Rydberg blockade on an 8×3 array, at detuning Δ = 2

24 atoms sit on a square grid of spacing 1:
  1  2  3
  4  5  6
  7  8  9
 10 11 12
 13 14 15
 16 17 18
 19 20 21
 22 23 24
A radius of 2.1 blockades 91 pairs. No such pair may be doubly excited. In units of half the Rabi frequency, H = −Σ σˣᵢ − Δk on the allowed configurations, where k counts excited atoms and Δ = 2. Bound the lowest energy E₀.

Bounds, including those on Hψ/ψ, ⟨k⟩ and the cliques' levels, are rounded outwards (lower ones down, upper ones up). Widths come from the printed bounds.

Keeping the blockade only inside the cliques {1,2,3,5}, {4,7,10}, {6,8,9,12}, {11,13,14,15,17}, {16,19,20,22}, {18}, {21,23,24} enlarges the space, which can only lower the energy. Each clique is then a superatom whose drive grows as √size, with lowest level −(2 + √(4 + 4×5))/2 > −3.45, −(2 + √(4 + 4×4))/2 > −3.237, −(2 + √(4 + 4×3))/2 = −3 and −(2 + √(4 + 4×1))/2 > −2.415, so E₀ ≥ −3.45 − 3×3.237 − 2×3 − 2.415 = −21.576.

Off-diagonal elements are ≤ 0, so E₀ ≥ min Hψ/ψ for any ψ > 0 (Barta). The N(k) configurations with k excitations leave at most F(k) atoms free to be excited. Take ψ = 0.81ᵏ. Then Hψ/ψ (last column) is lowest for an excited set that leaves the most free:
k | N | such a set | its free atoms | F | −k/0.81 − 2k − 0.81F ≥
0 | 1 | {} | {1…24} | 24 | −19.44
1 | 24 | {1} | {6,8…24} | 18 | −17.82
2 | 185 | {1,6} | {10,11,13…24} | 14 | −17.81
3 | 532 | {1,6,10} | {15,17…24} | 9 | −17
4 | 530 | {1,6,10,15} | {19,20,22,23,24} | 5 | −16.99
5 | 136 | {1,6,10,15,19} | {24} | 1 | −16.99
6 | 2 | {1,6,10,15,19,24} | {} | 0 | −19.41
So this ψ gives E₀ ≥ −19.44. From above, ψ = 0.9ᵏ weights the rows by N×0.81ᵏ ≈ 1, 19.4, 121, 283, 228, 47.4, 0.565. The unrounded weights give ⟨k⟩ ≥ 3.230, so E₀ ≤ −(2 + 2/0.9)⟨k⟩ ≤ −13.63.

Now let ψ be any function of k. Barta gives E₀ ≥ −17.17 if every ratio r(k) = ψ(k+1)/ψ(k) has F(k)r(k) ≤ 17.17 − 2k − k/r(k−1). Rounding each down:
  r(0) = 17.17/24 → 0.7154
  r(1) = (17.17 − 2 − 1/0.7154)/18 → 0.7651
  r(2) = (17.17 − 4 − 2/0.7651)/14 → 0.7539
  r(3) = (17.17 − 6 − 3/0.7539)/9 → 0.7989
  r(4) = (17.17 − 8 − 4/0.7989)/5 → 0.8326
  r(5) = (17.17 − 10 − 5/0.8326)/1 → 1.1647
and finally 17.17 − 12 − 6/1.1647 ≈ 0.018 ≥ 0. This is a tridiagonal eigenproblem with squared off-diagonals (k+1)F(k) = 24, 36, 42, 36, 25, 6. Rayleigh's upper bound replaces F(k) by its mean (k+1)N(k+1)/N(k), giving 24, 2²×185/24 ≈ 30.8, 3²×532/185 ≈ 25.9, 4²×530/532 ≈ 15.9, 5²×136/530 ≈ 6.42, 6²×2/136 ≈ 0.529.

Or each excited atom brings its own factor:
atoms | neighbours | factor | true occupation ≈
1, 3, 22, 24 | 1: {2,3,4,5,7} | 1.04 | 0.39
2, 23 | 2: {1,3,4,5,6,8} | 0.7 | 0.02
4, 6, 19, 21 | 4: {1,2,5,6,7,8,10} | 1 | 0.36
7, 9, 16, 18 | 7: {1,4,5,8,9,10,11,13} | 0.5 | 0.02
10, 12, 13, 15 | 10: {4,7,8,11,12,13,14,16} | 1.04 | 0.36
5, 20 | 5: {1,2,3,4,6,7,8,9,11} | 0.25 | 0.01
8, 17 | 8: {2,4,5,6,7,9,10,11,12,14} | 0.4 | 0.01
11, 14 | 11: {5,7,8,9,10,12,13,14,15,17} | 0.41 | 0.01
Of the 1410 configurations, none is worse than the first of these three:
  {5,12,13,20} excited, none free: −8 − 2/0.25 − 2/1.04 ≥ −17.924
  {3,4,12,13,20} excited, none free: −10 − 3/1.04 − 1/1 − 1/0.25 ≥ −17.885
  {2,9,10,17,22} excited, none free: −10 − 1/0.7 − 1/0.5 − 2/1.04 − 1/0.4 ≥ −17.852
So E₀ ≥ −17.924, against −19.44 with one factor.

Barta's and Rayleigh's bounds, each optimized separately, with parameters counted after symmetry and widths relative to the 2.6892 that driving provably gains below −12:
  ψ(k), from the two tridiagonal eigenvalues (6 parameters): [−17.1687, −13.8170], 125%
  a factor per excited atom (8 parameters): [−17.8435, −14.0073], 143%
  × a function of k (13 parameters): [−16.2853, −14.1747], 78%
  × a factor per free atom (21 parameters, 0.2 s): [−15.2527, −14.5472], 26%
  × pair factors at distance 2 in the blockade graph (47 parameters, 0.4 s): [−14.9249, −14.6077], 12%
  eigenvector (all 1410 configurations): [−14.6893, −14.6892]

Eigenvectors also give E₀ ≥ −13.6174 at Δ = 1.75 and −15.8975 at 2.25. By concavity in Δ, the ground state's ⟨k⟩ lies between 4(14.6892 − 13.6174) = 4.2872 and 4(15.8975 − 14.6892) = 4.8332.